Landau levels with both Rashba and Dresselhaus coupling

An electron in the continuum plane has H = ½π² + 0.2(σ_xπ_y − σ_yπ_x) + 0.3(σ_xπ_x − σ_yπ_y), with π = p + 0.25(−y, x) for a field B = 0.5, Pauli matrices σ and ħ = m = e = 1. With n the Landau index, the parity (−1)ⁿσ_z is conserved. Enclose E, the second Landau level of parity −1.

Bounds, including intermediate ones, are rounded outwards (lower ones down, upper ones up). Relative gaps and percentages come from the printed numbers.

The state (n, σ_z) has energy ½(n + ½). The Rashba term joins (n, ↑) to (n + 1, ↓), with the squared element 2·0.5·0.2²(n + 1) = 0.04(n + 1). The Dresselhaus term joins (n, ↓) to (n + 1, ↑), with 0.09(n + 1). The sector is a chain with energies aᵢ and bonds bᵢ from i to i + 1:
i | n, spin | aᵢ | bᵢ²
0 | 0, ↓ | 0.25 | 0.09
1 | 1, ↑ | 0.75 | 0.08
2 | 2, ↓ | 1.25 | 0.27
3 | 3, ↑ | 1.75 | 0.16
4 | 4, ↓ | 2.25 | 0.45
5 | 5, ↑ | 2.75 | 0.24
6 | 6, ↓ | 3.25 | 0.63
7 | 7, ↑ | 3.75 | 0.32
8 | 8, ↓ | 4.25 | 0.81
9 | 9, ↑ | 4.75 | 0.4

Cutting the chain gives upper bounds. For lower bounds, Cauchy–Schwarz trades each bond b of the tail for shifts −w and −b²/w of its two sites. If the tail then stays above ε, there are at most as many levels below ε as negative pivots dᵢ = aᵢ − ε − bᵢ²/dᵢ₊₁.

Keep 4 sites, with w alternating between 0.13 and 0.24 from b₃ on. Site 4 becomes 2.25 − 0.24 − 0.16/0.13 ≥ 0.779, and site 5 becomes 2.75 − 0.13 − 0.45/0.24 ≥ 0.745. Every two sites these rise by 0.38 and 0.25. At ε = 0.678:
  d₃ = 1.072 − 0.13 ≈ 0.942
  d₂ = 0.572 − 0.27/0.942 ≈ 0.285376
  d₁ = 0.072 − 0.08/0.285376 ≈ −0.20833
  d₀ = −0.428 + 0.09/0.20833 ≈ 0.0040
With one negative pivot, E ≥ 0.678. The plain cut at ε = 0.691 has
  d₃ = 1.059
  d₂ = 0.559 − 0.27/1.059 ≈ 0.3040425
  d₁ = 0.059 − 0.08/0.3040425 ≈ −0.204121
  d₀ = −0.441 + 0.09/0.204121 ≈ −0.000085
With two negative pivots, E ≤ 0.691.

Keep 8 sites, with w alternating between 0.096 and 0.21 from b₇ on. Site 8 becomes 4.25 − 0.21 − 0.32/0.096 ≥ 0.70666666, and site 9 becomes 4.75 − 0.096 − 0.81/0.21 ≥ 0.79685714. Every two sites these rise by 0.17 and 0.14. At ε = 0.67985146:
  d₇ = 3.07014854 − 0.096 ≈ 2.97415
  d₆ = 2.57014854 − 0.63/2.97415 ≈ 2.358323
  d₅ = 2.07014854 − 0.24/2.358323 ≈ 1.9683813
  d₄ = 1.57014854 − 0.45/1.9683813 ≈ 1.3415343
  d₃ = 1.07014854 − 0.16/1.3415343 ≈ 0.950882115
  d₂ = 0.57014854 − 0.27/0.950882115 ≈ 0.2862016703
  d₁ = 0.07014854 − 0.08/0.2862016703 ≈ −0.2093746365
  d₀ = −0.42985146 + 0.09/0.2093746365 ≈ 0.000000033
With one negative pivot, E ≥ 0.67985146. The plain cut at ε = 0.67985178 has
  d₇ = 3.07014822
  d₆ = 2.57014822 − 0.63/3.070148 ≈ 2.3649464
  d₅ = 2.07014822 − 0.24/2.3649464 ≈ 1.968666005
  d₄ = 1.57014822 − 0.45/1.968666005 ≈ 1.341567039
  d₃ = 1.07014822 − 0.16/1.341567039 ≈ 0.9508847055
  d₂ = 0.57014822 − 0.27/0.9508847055 ≈ 0.2862021239
  d₁ = 0.07014822 − 0.08/0.2862021239 ≈ −0.2093745135
  d₀ = −0.42985178 + 0.09/0.2093745135 ≈ −0.000000035
With two negative pivots, E ≤ 0.67985178.

In exact arithmetic, with gaps relative to the cyclotron energy 0.5:
sites | first w | lower | upper | relative gap | seconds
2 | 0.33 | 0.64 | 0.90 | 0.52 | 0.03
3 | 0.29 | 0.677 | 0.762 | 0.17 | 0.04
4 | 0.13 | 0.678 | 0.691 | 0.026 | 0.04
5 | 0.23 | 0.6798 | 0.6817 | 0.0038 | 0.04
6 | 0.11 | 0.67984 | 0.67996 | 2.4e-4 | 0.04
8 | 0.096 | 0.67985146 | 0.67985178 | 6.4e-7 | 0.04
10 | 0.092 | 0.67985146883 | 0.67985146928 | 9.0e-10 | 0.04

The eigenstate's weights on sites 0 to 7 are about 0.1749, 0.3591, 0.3508, 0.1047, 0.0093, 0.0011, 4.7e-5 and 3.3e-6 (uncertified). They give ⟨σ_z⟩ ≈ −0.070. Second-order perturbation theory from site 1 gives 0.75 + 0.09/0.5 − 0.08/0.5 ≈ 0.7700, which is above the best upper bound by 18% of 0.5.

The first three levels of each parity:
parity | level | lower | upper
+1 | 1 | 0.15424 | 0.15425
+1 | 2 | 0.56033 | 0.56034
+1 | 3 | 1.15997 | 1.15998
−1 | 1 | 0.09354 | 0.09355
−1 | 2 | 0.67985 | 0.67986
−1 | 3 | 1.07480 | 1.07481
The ground level has parity −1, and the first gap lies between 0.06069 and 0.06071.